The anatomy of a DQG certificate for carbodiimide (HNCNH), (12e, 10o)

The model geometry is C2, with these bond lengths in Å: each C–N 1.22; N1–H1, N2–H2 0.99. Angles: N1–C–N2 180°, H1–N1–C 126°. Dihedral: H1–N1–N2–H2 −98°. H is the Coulomb Hamiltonian of 12 electrons in the 10 natural orbitals of a ¹A CASSCF/cc-pVDZ solution, with 5 inner orbitals (3 a, 2 b) kept full. This finite model is defined by its integrals in double precision, and its lower bounds say nothing about the continuum.

Orbitals (C2 labels; main atomic weights):
1 (b): mixed; N 2p 45%, N 2s 28%
2 (a): σ(N–H); N 2p 42%, N 2s 29%
3 (a): π(C–N); N 2p 57%, C 2p 22%
4 (b): π(C–N); N 2p 58%, C 2p 21%
5 (b): nonbonding; N 2p 85%, C 2p 11%
6 (a): nonbonding; N 2p 82%, C 2p 11%
7 (b): π*(C–N); C 2p 53%, N 2p 38%
8 (a): π*(C–N); C 2p 53%, N 2p 41%
9 (a): σ*(N–H); H 1s 56%, N 2p 29%
10 (b): σ*(N–H); H 1s 58%, N 2p 28%

The determinant Φ with occupations |2222220000⟩ lies at −147.9026 hartree. E is H's lowest singlet eigenvalue, in millihartree (mEh) from there, and −E will be called the correlation energy. Which spin and symmetry blocks of the D, Q and G conditions carry the lower bound, and which squares hold its slack?

Energy bounds are rounded outwards (lower ones down, upper ones up). The gaps and percentages that follow come from the printed numbers, except the channels' shares in Φ and Ψ, which are rounded to add up to 100%.

⟨H⟩ is linear in the one- and two-electron density matrices (the moments), so its minimum under conditions that every state obeys is a lower bound, here certified in interval arithmetic. The minimizing moments are called the optimum. With annihilators a, occupations n = a†a and their total N, ⟨B†B⟩ ≥ 0 for any linear combination B of monomials aa (D), a†a† (Q) or a†a (G). The moments are spin-invariant, and obey the sum rules ⟨X(N − 12)⟩ = ⟨XS_z⟩ = 0 for X = 1 or a†a. So the 12 electrons form 21 singlet and 45 triplet pairs, and the 8 holes 10 and 18. The singlet operators are P(p,q) = (a_p↑a_q↓ + a_q↑a_p↓)/√2, P(p,p) = a_p↑a_p↓ and C(p,q) = (a†_p↑a_q↑ + a†_p↓a_q↓)/√2, and the triplets are represented by R(p,q) = a_p↑a_q↑ and M(p,q) = a†_p↑a_q↓. Each condition thus splits into a singlet and a triplet channel, which are matrices with a row for each operator.

Full CI (6,980 ¹A functions) gives a state Ψ with the leading weights |2222220000⟩ 0.923, |2222111100⟩ 0.016, |2222202000⟩ 0.0078, |2222020200⟩ 0.0073, |2211220011⟩ 0.0023, |2212121100⟩ 0.0017 and occupations 1.985, 1.985, 1.981, 1.981, 1.955, 1.954, 0.063, 0.062, 0.017, 0.017. Ψ proves E ≤ −124.83 and is numerically exact, so a lower bound's gap to that is its own slack. DQG gives E ≥ −142.12 in 1.4 s, a gap of 17.29 mEh, or 14% of the correlation energy.

The multipliers found write H − L = Σ w B†B, with L the bound and w ≥ 0 in mEh, up to the sum rules and the spin average. So in Φ the squares add up to −L = 142.12 mEh. These are the largest, with the leading terms of each normalized B (all such details are uncertified).
block | terms of B that annihilate Φ | its other terms | w | ⟨B†B⟩ in Φ | product
G singlet B | 0.37 C(9,10) + 0.37 C(10,9) + 0.30 C(5,8) + … | −0.09 C(7,6) + 0.09 C(8,5) − 0.03 C(9,4) − 0.03 C(10,3) − 0.02 C(9,1) + … | 2168 | 0.019 | 41.2
G singlet A | 0.51 C(4,10) + 0.49 C(3,9) − 0.41 C(2,9) + … | 0.06 C(10,4) + 0.05 C(9,3) − 0.05 C(7,1) + 0.05 C(8,2) + 0.04 C(8,3) + … | 1100 | 0.021 | 23.1
G singlet A | 0.41 C(4,7) + 0.40 C(3,8) + 0.26 C(2,8) + … | 0.06 C(6,6) + 0.06 C(7,4) + 0.06 C(8,3) + 0.06 C(5,5) − 0.04 C(1,1) + … | 776 | 0.014 | 10.9
Q singlet A | 0.51 P†(2,2) + 0.48 P†(1,1) + 0.33 P†(4,4) + … | 0.10 P†(7,7) + 0.09 P†(8,8) + 0.05 P†(9,9) + 0.05 P†(10,10) | 424 | 0.024 | 10.2
That is 60% of the sum.

In Ψ they add up to the gap, and the bound would be exact if every B annihilated Ψ. These are the largest there.
block | terms of B that annihilate Φ | its other terms | w | ⟨B†B⟩ in Ψ | product
G singlet B | 0.37 C(9,10) + 0.37 C(10,9) + 0.30 C(5,8) + … | −0.09 C(7,6) + 0.09 C(8,5) − 0.03 C(9,4) − 0.03 C(10,3) − 0.02 C(9,1) + … | 2168 | 0.00098 | 2.12
G singlet A | 0.41 C(4,7) + 0.40 C(3,8) + 0.26 C(2,8) + … | 0.06 C(6,6) + 0.06 C(7,4) + 0.06 C(8,3) + 0.06 C(5,5) − 0.04 C(1,1) + … | 776 | 0.0012 | 0.931
Q singlet A | 0.51 P†(2,2) + 0.48 P†(1,1) + 0.33 P†(4,4) + … | 0.10 P†(7,7) + 0.09 P†(8,8) + 0.05 P†(9,9) + 0.05 P†(10,10) | 424 | 0.0017 | 0.721
G singlet A | 0.51 C(2,8) + 0.37 C(1,7) + 0.36 C(8,9) + … | 0.04 C(3,3) − 0.04 C(2,2) + 0.04 C(8,2) + 0.02 C(7,1) + 0.02 C(5,5) + … | 279 | 0.0023 | 0.642
That is 26% of the sum.

Each channel's share of those two sums, over all its squares before rounding, and the bound without it:
channel | rows | in Φ | in Ψ | E ≥ without it | factor on the gap
D singlet | 55 | 6% | 7% | −144.81 | ×1.16
D triplet | 45 | < 1% | < 1% | −142.12 | ×1.00
Q singlet | 55 | 15% | 14% | −159.2 | ×1.99
Q triplet | 45 | 1% | 12% | −149.7 | ×1.44
G singlet | 100 | 69% | 52% | −1734 | ×93.1
G triplet | 100 | 9% | 15% | −154.4 | ×1.71

Without the G singlet, the optimum violates G, for example on orbitals 9, 10 [σ*(N–H)]. Take B₁ = a†₉↑a₁₀↑ and B₂ = a†₁₀↓a₉↓.
rounded mean of | Ψ | optimum
B₁†B₁ = (1−n₉↑)n₁₀↑ = n₁₀↑ − n₉↑n₁₀↑ | 0.009 | 0.196
B₂†B₂ = n₉↓(1−n₁₀↓) = n₉↓ − n₉↓n₁₀↓ | 0.009 | 0.195
B₁†B₂ = a†₁₀↑a₉↑a†₁₀↓a₉↓ = a†₁₀↑a†₁₀↓a₉↓a₉↑ | 0.003 | −0.341
In the last column the cross term's size exceeds the Cauchy–Schwarz limit √(0.196×0.195) = 0.195. For B = B₁ + B₂, ⟨B†B⟩ = 0.196 + 0.195 − 2×0.341 = −0.291, against 0.024 in Ψ.

Without the Q singlet, the optimum violates Q, for example on orbitals 1 [mixed], 6 [nonbonding] and 7 [π*(C–N)]. Take B₁ = a†₇↑a†₇↓, B₂ = a†₆↑a†₆↓ and B₃ = a†₁↑a†₁↓.
rounded mean of | Ψ | optimum
B₁†B₁ = (1−n₇↑)(1−n₇↓) = 1 − n₇↑ − n₇↓ + n₇↑n₇↓ | 0.953 | 0.945
B₂†B₂ = (1−n₆↑)(1−n₆↓) = 1 − n₆↑ − n₆↓ + n₆↑n₆↓ | 0.010 | 0.011
B₃†B₃ = (1−n₁↑)(1−n₁↓) = 1 − n₁↑ − n₁↓ + n₁↑n₁↓ | 0.002 | 0.004
B₁†B₂ = a₇↓a₇↑a†₆↑a†₆↓ = a†₆↑a†₆↓a₇↓a₇↑ | −0.088 | −0.114
B₁†B₃ = a₇↓a₇↑a†₁↑a†₁↓ = a†₁↑a†₁↓a₇↓a₇↑ | −0.030 | −0.079
B₂†B₃ = a₆↓a₆↑a†₁↑a†₁↓ = a†₁↑a†₁↓a₆↓a₆↑ | 0.003 | −0.009
For B = B₁ + 4B₂ + 4B₃, the last column gives ⟨B†B⟩ = 0.945 + 16×0.011 + 16×0.004 − 8×0.114 − 8×0.079 − 32×0.009 = −0.647, against 0.297 in Ψ.

Without the G triplet, the optimum violates G, for example on orbitals 9, 10 [σ*(N–H)]. Take B₁ = a†₉↑a₁₀↓ and B₂ = a†₁₀↑a₉↓.
rounded mean of | Ψ | optimum
B₁†B₁ = (1−n₉↑)n₁₀↓ = n₁₀↓ − n₉↑n₁₀↓ | 0.006 | 0.000
B₂†B₂ = n₉↓(1−n₁₀↑) = n₉↓ − n₉↓n₁₀↑ | 0.006 | 0.000
B₁†B₂ = a†₁₀↓a₉↑a†₁₀↑a₉↓ = −a†₁₀↑a†₁₀↓a₉↓a₉↑ | −0.003 | −0.006
In the last column B₁ has a mean square of about zero, which by Cauchy–Schwarz leaves no room for such a cross term. For B = B₁ + B₂, ⟨B†B⟩ = 0.000 + 0.000 − 2×0.006 = −0.012, against 0.006 in Ψ.

Without the Q triplet, the optimum violates Q, for example on orbitals 2 [σ(N–H)], 3 [π(C–N)] and 8 [π*(C–N)]. Take B₁ = a†₂↑a†₈↑ and B₂ = a†₃↑a†₈↑.
rounded mean of | Ψ | optimum
B₁†B₁ = (1−n₂↑)(1−n₈↑) = 1 − n₂↑ − n₈↑ + n₂↑n₈↑ | 0.0038 | 0.0016
B₂†B₂ = (1−n₃↑)(1−n₈↑) = 1 − n₃↑ − n₈↑ + n₃↑n₈↑ | 0.0048 | 0.0013
B₁†B₂ = −(1 − n₈↑)a†₃↑a₂↑ | −0.0032 | −0.0037
In the last column the cross term's size exceeds the Cauchy–Schwarz limit √(0.0016×0.0013) = 0.0014. For B = B₁ + B₂, ⟨B†B⟩ = 0.0016 + 0.0013 − 2×0.0037 = −0.0045, against 0.0022 in Ψ.

Without the D singlet, the optimum violates D, for example on orbitals 5 [nonbonding], 8 [π*(C–N)] and 9 [σ*(N–H)]. Take B₁ = a₅↓a₅↑, B₂ = a₈↓a₈↑ and B₃ = a₉↓a₉↑.
rounded mean of | Ψ | optimum
B₁†B₁ = n₅↑n₅↓ | 0.96370 | 0.96085
B₂†B₂ = n₈↑n₈↓ | 0.01567 | 0.01594
B₃†B₃ = n₉↑n₉↓ | 0.00312 | 0.00665
B₁†B₂ = a†₅↑a†₅↓a₈↓a₈↑ | −0.08519 | −0.09304
B₁†B₃ = a†₅↑a†₅↓a₉↓a₉↑ | −0.00615 | −0.02442
B₂†B₃ = a†₈↑a†₈↓a₉↓a₉↑ | 0.00146 | −0.00443
For B = B₁ + 8B₂ + 9B₃, the last column gives ⟨B†B⟩ = 0.96085 + 64×0.01594 + 81×0.00665 − 16×0.09304 − 18×0.02442 − 144×0.00443 = −0.04646, against 0.95580 in Ψ.

Dropping a single symmetry block of G gives these lower bounds, and factors on the gap.
symmetry | rows | singlet | triplet
A | 50 | −307.4 (×10.6) | −148.1 (×1.35)
B | 50 | −1728 (×92.7) | −151.0 (×1.51)